Concavity in a coupling for hard-core bosons on a triangle with a tail

The bonds ⟨ij⟩ are 1–2, 1–3, 2–3, 3–4. N bosons, at most one to a site, have H = Σ [V nᵢnⱼ − t(bᵢ†bⱼ + bⱼ†bᵢ)]. Bound the lowest eigenvalue E(V) over the whole range given, and at its midpoint the ground-state mean O of dH/dV, which is Σ nᵢnⱼ.
  (a) N = 2; t = 1 on 1–2, 3 on 3–4 and 2 elsewhere; 6 ≤ V ≤ 10
  (b) N = 2; t = 1; −4 ≤ V ≤ 0
  (c) N = 2; t = 2 on 1–2 and 1 elsewhere; −4 ≤ V ≤ 0

Bounds are rounded outwards (lower ones down, upper ones up). Percentages come from the rounded numbers as printed.

(a) No off-diagonal element is positive, so by Perron–Frobenius some ground state is nonnegative and has every symmetry. Up to the site permutation (1 2), the amplitudes (with their weights) are ψ₁ on 1100 (1), ψ₂ on 1010 (2), ψ₃ on 1001 (2), ψ₄ on 0011 (1). The weight w counts the configurations that share an amplitude. H is symmetric for the squared norm Σ wψ², and ⟨H⟩ = Σ wψ(Hψ)/Σ wψ². On the amplitudes, H acts as
  (Hψ)₁ = Vψ₁ − 4ψ₂
  (Hψ)₂ = −2ψ₁ + (−1 + V)ψ₂ − 3ψ₃
  (Hψ)₃ = −3ψ₂ − ψ₃ − 2ψ₄
  (Hψ)₄ = −4ψ₃ + Vψ₄

For any positive ψ, the lowest level is a weighted average of the entry-by-entry ratios Hψ/ψ, as the overlap of ψ with that nonnegative ground state shows. So the least ratio is a lower bound (Barta). Barta's bound at the two ends:
  at V = 6, ψ = (7, 15, 36, 16) gives Hψ = (−18, −47, −113, −48) and E ≥ −113/36 ≥ −3.14
  at V = 10, ψ = (4, 12, 43, 14) gives Hψ = (−8, −29, −107, −32) and E ≥ −107/43 ≥ −2.49
A minimum of linear functions is concave, so in between E lies above the chord through these bounds: E ≥ −4.115 + 0.1625V.

The trial state (2, 5, 15, 6) gives
  E ≤ [−40 − 540 − 1260 − 360 + (4 + 50 + 36)V]/(4 + 50 + 450 + 36) = (−2200 + 90V)/540,
so −2.815 ≤ E(8) ≤ −2.74. The midpoint's ground state is a trial state at both ends, so E(midpoint ± s) ≤ E(midpoint) ± sO. Thus (−2.49 + 2.74)/2 ≤ O ≤ (−2.74 + 3.14)/2, or 0.125 ≤ O ≤ 0.200. Numerically (uncertified) E(8) ≈ −2.745 and O ≈ 0.158, so the range is 47% of |O|.

(b) Now
  (Hψ)₁ = Vψ₁ − 2ψ₂
  (Hψ)₂ = −ψ₁ + (−1 + V)ψ₂ − ψ₃
  (Hψ)₃ = −ψ₂ − ψ₃ − ψ₄
  (Hψ)₄ = −2ψ₃ + Vψ₄

Barta's bound at the two ends:
  at V = −4, ψ = (50, 54, 13, 12) gives Hψ = (−308, −333, −79, −74) and E ≥ −37/6 ≥ −6.17
  at V = 0, ψ = (41, 56, 56, 41) gives Hψ = (−112, −153, −153, −112) and E ≥ −153/56 ≥ −2.74
The chord gives E ≥ −2.74 + 0.8575V.

The trial state (13, 15, 6, 5) gives
  E ≤ [−390 − 1020 − 312 − 60 + (169 + 450 + 25)V]/(169 + 450 + 72 + 25) = (−1782 + 644V)/716,
so −4.455 ≤ E(−2) ≤ −4.28. The ends then give (−2.74 + 4.28)/2 ≤ O ≤ (−4.28 + 6.17)/2, or 0.770 ≤ O ≤ 0.945. Numerically E(−2) ≈ −4.288 and O ≈ 0.894, so the range is 20% of |O|.

(c) Now
  (Hψ)₁ = Vψ₁ − 2ψ₂
  (Hψ)₂ = −ψ₁ + (−2 + V)ψ₂ − ψ₃
  (Hψ)₃ = −ψ₂ − 2ψ₃ − ψ₄
  (Hψ)₄ = −2ψ₃ + Vψ₄

Barta's bound at the two ends:
  at V = −4, ψ = (37, 54, 13, 9) gives Hψ = (−256, −374, −89, −62) and E ≥ −187/27 ≥ −6.93
  at V = 0, ψ = (9, 16, 16, 9) gives Hψ = (−32, −57, −57, −32) and E ≥ −57/16 ≥ −3.57
The chord gives E ≥ −3.57 + 0.84V.

The trial state (9, 14, 6, 4) gives
  E ≤ [−252 − 1204 − 360 − 48 + (81 + 392 + 16)V]/(81 + 392 + 72 + 16) = (−1864 + 489V)/561,
so −5.250 ≤ E(−2) ≤ −5.06. The ends then give (−3.57 + 5.06)/2 ≤ O ≤ (−5.06 + 6.93)/2, or 0.745 ≤ O ≤ 0.935. Numerically E(−2) ≈ −5.066 and O ≈ 0.879, so the range is 22% of |O|.